H₄³⁺ as a zigzag, lowest π state: a lower bound from the local energy of a combination of Slater functions

An electron moves around these fixed nuclei, with positions (x, y, z) in bohr:
  1: charge 1 at (2.25, 0.77, 0)
  2: charge 1 at (0.9, −0.45, 0)
  3: charge 1 at (−0.9, 0.45, 0)
  4: charge 1 at (−2.25, −0.77, 0)
E is the lowest level that is odd in z. In atomic units, without the constant repulsion between the nuclei, H = −∇²/2 + V, where V is the sum over the nuclei of −(charge)/(distance from the nucleus). The lowest such state is χ = z times a positive function, as it has no nodes beyond those that its symmetry forces. Since ∇²χ = 0, ∇²(χf) = χΔf, where Δf = ∇²f + 2∇χ·∇f/χ.
A variational calculation with many Gaussians gives E ≈ −1.0852 (computed). The task is to prove a lower bound without a basis set.

Terms that are alike share a coefficient, and are written as sums:
  Σ is over all the nuclei
  Σ_A is over nuclei 1 and 4
  Σ_B is over nuclei 2 and 3
  Σ_K is over the pairs (1, 2) and (4, 3), 1.8 apart
  Σ_L is over the pair (2, 3), 2.0 apart
Inside a sum, a is the electron's distance from the first nucleus and b from the second. So |∇a| = 1 and Δa = 4/a, and c = ∇a·∇b is the cosine of the angle between the directions to the two nuclei. Also r² = x² + y² + z².

For a positive function P, which may have cusps but no kink across a surface, the local energy of φ = χP is
  W = Hφ/φ = V − ΔP/(2P).
For any state ψ of this symmetry, integration by parts gives ⟨ψ|H − W|ψ⟩ = ∫|∇ψ − ψ∇φ/φ|²/2 ≥ 0, so E ≥ inf W (Barta's inequality). If P is a linear combination of fixed functions, W ≥ a given bound is one linear constraint on the coefficients for each point, so the best bound comes from linear programs, and needs no integrals. Only a few constraints are active. Adding a multiple of f to P changes W at the rate ((V − W)f − Δf/2)/P. The sum of these rates, weighted by the active constraints' Lagrange multipliers, is the rate at which the best bound starts to change, so it gives the coefficient's sign. The exception is an f that outgrows P far away, as a negative coefficient would then make P negative. Limits are for ε → 0⁺. Where W diverges, the constraint is that its leading coefficient is not negative, and the rates are those of that coefficient. The rates use the printed coefficients. Multipliers and optimized values are only computed. The multipliers add up to 1, apart from those where W diverges, and negligible ones are left out. “Proved” means that P > 0 and W ≥ the bound were verified for all configurations by interval arithmetic on boxes, with 1/r as a coordinate far away, and with each pole bounded through its coefficient. Proved bounds are rounded down, and the gaps and their percentages come from the bounds and E as printed.

Far away, W tends to −k²/2 if P falls off as exp(−kr), so the bound can only approach E if k ≤ √(−2E) ≈ 1.47. Start with equal orbitals on all the nuclei, P = Σ(exp(−1.2a)). At a nucleus, W has a pole with coefficient 2.4/P minus the charge. For one nucleus of each kind:
  nucleus 1: P ≈ 1.138, coefficient 1.109
  nucleus 2: P ≈ 1.224, coefficient 0.961
No pole is negative, and E ≥ −1.45 is proved, which leaves a gap of 0.36 to the computed E. W is lowest at (0.5, 0.8, 0), 1.3 from nucleus 2, which is constraint (1).

Each new term comes from a scan of simple ones, with exponents and constants sized from the variational calculation. Every candidate in turn is added, with all the coefficients roughly optimized, and is set aside if that fails or makes them very large. One of the rest is picked by how close its bound comes to the computed E, with a penalty for a long formula. The other candidates shown are sampled afterwards, favouring those that gain, but leaving out any that beat it or nearly tie. Pairs of the candidates shown are tried too, though some may be skipped. A pair is kept only if it looks clearly better than those tried that include the term picked and have no tiny coefficient. The search also tries dropping a term that it added earlier. These tries are reported only when they are adopted.

Round 1. About 70 candidates are tried for a term βf, including these:
  f = Σ_L(exp(−1.2b)/(2 + a) + exp(−1.2a)/(2 + b)), Δf = Σ_L((−4.8/(a(2 + b)) + 1.44/(2 + b) − 4/(b(2 + b)²) + 2.4c/(2 + b)² + 2/(2 + b)³) exp(−1.2a) + (−4.8/(b(2 + a)) + 1.44/(2 + a) − 4/(a(2 + a)²) + 2.4c/(2 + a)² + 2/(2 + a)³) exp(−1.2b)).
  f = Σ_L((a − b) exp(−1.2a) + (b − a) exp(−1.2b)), Δf = Σ_L((4/a − 4/b − 7.2 + 4.8b/a + 1.44a − 1.44b + 2.4c) exp(−1.2a) + (−4/a + 4/b − 7.2 + 4.8a/b − 1.44a + 1.44b + 2.4c) exp(−1.2b)).
  f = Σ_K((a² − b²) exp(−2a)), Δf = Σ_K((−16a + 8b²/a + 4a² − 4b² + 8bc) exp(−2a)).
  f = Σ_L(exp(−0.6a − 0.6b)), Δf = Σ_L((−2.4/a − 2.4/b + 0.72(1 + c)) exp(−0.6a − 0.6b)).
With all the coefficients optimized again:
  f | rate at (1) | best β | bound
  Σ_L(exp(−1.2b)/(2 + a) + exp(−1.2a)/(2 + b)) | 0.11 | 4.2 | −1.34
  Σ_L((a − b) exp(−1.2a) + (b − a) exp(−1.2b)) | 0.91 | 0.19 | −1.31
  Σ_K((a² − b²) exp(−2a)) | 0.24 | 0.12 | −1.42
  Σ_L(exp(−0.6a − 0.6b)) | 0.18 | 2.1 | −1.32
Keep Σ_L((a − b) exp(−1.2a) + (b − a) exp(−1.2b)), so that P = Σ(exp(−1.2a)) + β Σ_L((a − b) exp(−1.2a) + (b − a) exp(−1.2b)).
With β = 0.18, E ≥ −1.32 is proved, which leaves a gap of 0.23.

Round 2. About 70 candidates are tried for a term γf, including these:
  f = Σ_K((a − b) exp(−1.2a)), Δf = Σ_K((4/a − 4/b − 7.2 + 4.8b/a + 1.44a − 1.44b + 2.4c) exp(−1.2a)).
  f = Σ_K(exp(−a − b)), Δf = Σ_K((−4/a − 4/b + 2 + 2c) exp(−a − b)).
  f = Σ_K((b − a) exp(−1.2b)), Δf = Σ_K((−4/a + 4/b − 7.2 + 4.8a/b − 1.44a + 1.44b + 2.4c) exp(−1.2b)).
  f = Σ_B(a² exp(−2a)), Δf = Σ_B((10 − 16a + 4a²) exp(−2a)).
With all the coefficients optimized again:
  f | best γ | bound
  Σ_K((a − b) exp(−1.2a)) | 0.28 | −1.214
  Σ_K(exp(−a − b)) | 0.94 | −1.258
  Σ_K((b − a) exp(−1.2b)) | 0.057 | −1.293
  Σ_B(a² exp(−2a)) | −0.16 | −1.299
Keep Σ_K((a − b) exp(−1.2a)), so that P = Σ(exp(−1.2a)) + β Σ_L((a − b) exp(−1.2a) + (b − a) exp(−1.2b)) + γ Σ_K((a − b) exp(−1.2a)).
With γ = 0.28 and β = 0.22, E ≥ −1.218 is proved, which leaves a gap of 0.13.

Round 3. About 70 candidates are tried for a term δf, including these:
  f = Σ_K(exp(−1.2a)/(5 + b)), Δf = Σ_K((−4.8/(a(5 + b)) + 1.44/(5 + b) − 4/(b(5 + b)²) + 2.4c/(5 + b)² + 2/(5 + b)³) exp(−1.2a)).
  f = x² exp(−2√(5 + r²)), Δf = (2 + 4r²x²/(5 + r²) + 2r²x²/((5 + r²)√(5 + r²)) − 18x²/√(5 + r²)) exp(−2√(5 + r²)).
  f = x² exp(−2√(10 + r²)), Δf = (2 + 4r²x²/(10 + r²) + 2r²x²/((10 + r²)√(10 + r²)) − 18x²/√(10 + r²)) exp(−2√(10 + r²)).
  f = Σ_L((a − b)² exp(−0.6a − 0.6b)), Δf = Σ_L((8(a − b)/a − 2.4(a − b)²/a − 8(a − b)/b − 2.4(a − b)²/b + 4(1 − c) + 0.72(1 + c)(a − b)²) exp(−0.6a − 0.6b)).
  f = Σ_L((a² − b²) exp(−2a) + (b² − a²) exp(−2b)), Δf = Σ_L((−16a + 8b²/a + 4a² − 4b² + 8bc) exp(−2a) + (8a²/b − 16b − 4a² + 8ac + 4b²) exp(−2b)).
With all the coefficients optimized again:
  f | best δ | bound
  Σ_K(exp(−1.2a)/(5 + b)) | no gain (meaning under about 1% of what is left to gain)
  x² exp(−2√(5 + r²)) | −2.4 | −1.209
  x² exp(−2√(10 + r²)) | −17 | −1.200
  Σ_L((a − b)² exp(−0.6a − 0.6b)) | −0.27 | −1.186
  Σ_L((a² − b²) exp(−2a) + (b² − a²) exp(−2b)) | −0.073 | −1.188
Keep Σ_L((a − b)² exp(−0.6a − 0.6b)), so that P = Σ(exp(−1.2a)) + β Σ_L((a − b) exp(−1.2a) + (b − a) exp(−1.2b)) + γ Σ_K((a − b) exp(−1.2a)) + δ Σ_L((a − b)² exp(−0.6a − 0.6b)).
With δ = −0.3, γ = 0.28 and β = 0.037, E ≥ −1.188 is proved, which leaves a gap of 0.10.
At the optimum, the active constraints are:
  (1) (−0.4, −1.6, 0), 1.7 from nucleus 2: multiplier 0.73
  (2) (−1.1, 0.6, 1), 1.0 from nucleus 3: multiplier 0.27
  (3) (ε − 2.25, −0.77, 0), on nucleus 4: the coefficient of 1/ε in W, multiplier 0.016

Round 4. So far k = 1.2. Try other values in P = Σ(exp(−ka)) + β Σ_L((a − b) exp(−ka) + (b − a) exp(−kb)) + γ Σ_K((a − b) exp(−ka)) + δ Σ_L((a − b)² exp(−0.5ka − 0.5kb)), optimizing the coefficients for each:
  k = 1: −1.362
  k = 1.1: −1.246
  k = 1.2: −1.186
  k = 1.3: −1.189
  k = 1.4: −1.223
So k stays at 1.2.

Round 5. About 70 candidates are tried for a term ηf, including these:
  f = Σ_K(exp(−1.2a)/(5 + b)).
  f = Σ_A(a exp(−2a)), Δf = Σ_A((4/a − 12 + 4a) exp(−2a)).
  f = Σ_B(exp(−1.2a)/(5 + a)), Δf = Σ_B((−4.8/(a(5 + a)) + 1.44/(5 + a) − 4/(a(5 + a)²) + 2.4/(5 + a)² + 2/(5 + a)³) exp(−1.2a)).
  f = z² exp(−1.2√(10 + r²))/(10 + r²), Δf = (6/(10 + r²) − 10.8z²/((10 + r²)√(10 + r²)) − 18z²/(10 + r²)² + 1.44r²z²/(10 + r²)² + 6r²z²/((10 + r²)²√(10 + r²)) + 8r²z²/(10 + r²)³) exp(−1.2√(10 + r²)).
With all the coefficients optimized again:
  f | rates at (1), (2), (3) | weighted sum | best η | bound
  Σ_K(exp(−1.2a)/(5 + b)) | −0.011, −0.017, 0.33 | −0.0073 | −0.76 | −1.182
  Σ_A(a exp(−2a)) | −0.029, −0.057, −3.3 | −0.089 | −0.17 | −1.181
  Σ_B(exp(−1.2a)/(5 + a)) | −0.010, 0.079, −0.033 | 0.014 | 2.5 | −1.173
  z² exp(−1.2√(10 + r²))/(10 + r²) | −0.011, −0.0062, 0 | −0.0097 | −2.2 | −1.167
Keep z² exp(−1.2√(10 + r²))/(10 + r²), so that P = Σ(exp(−1.2a)) + β Σ_L((a − b) exp(−1.2a) + (b − a) exp(−1.2b)) + γ Σ_K((a − b) exp(−1.2a)) + δ Σ_L((a − b)² exp(−0.6a − 0.6b)) + ηz² exp(−1.2√(10 + r²))/(10 + r²).
With η = −2.2, δ = −0.2, γ = 0.28 and β = 0.109, E ≥ −1.169 is proved, which leaves a gap of 0.084.

In all, P = Σ(exp(−1.2a)) + 0.109 Σ_L((a − b) exp(−1.2a) + (b − a) exp(−1.2b)) + 0.28 Σ_K((a − b) exp(−1.2a)) − 0.2 Σ_L((a − b)² exp(−0.6a − 0.6b)) − 2.2z² exp(−1.2√(10 + r²))/(10 + r²)
gives E ≥ −1.169. The gap is 7.7% of the binding energy, −E.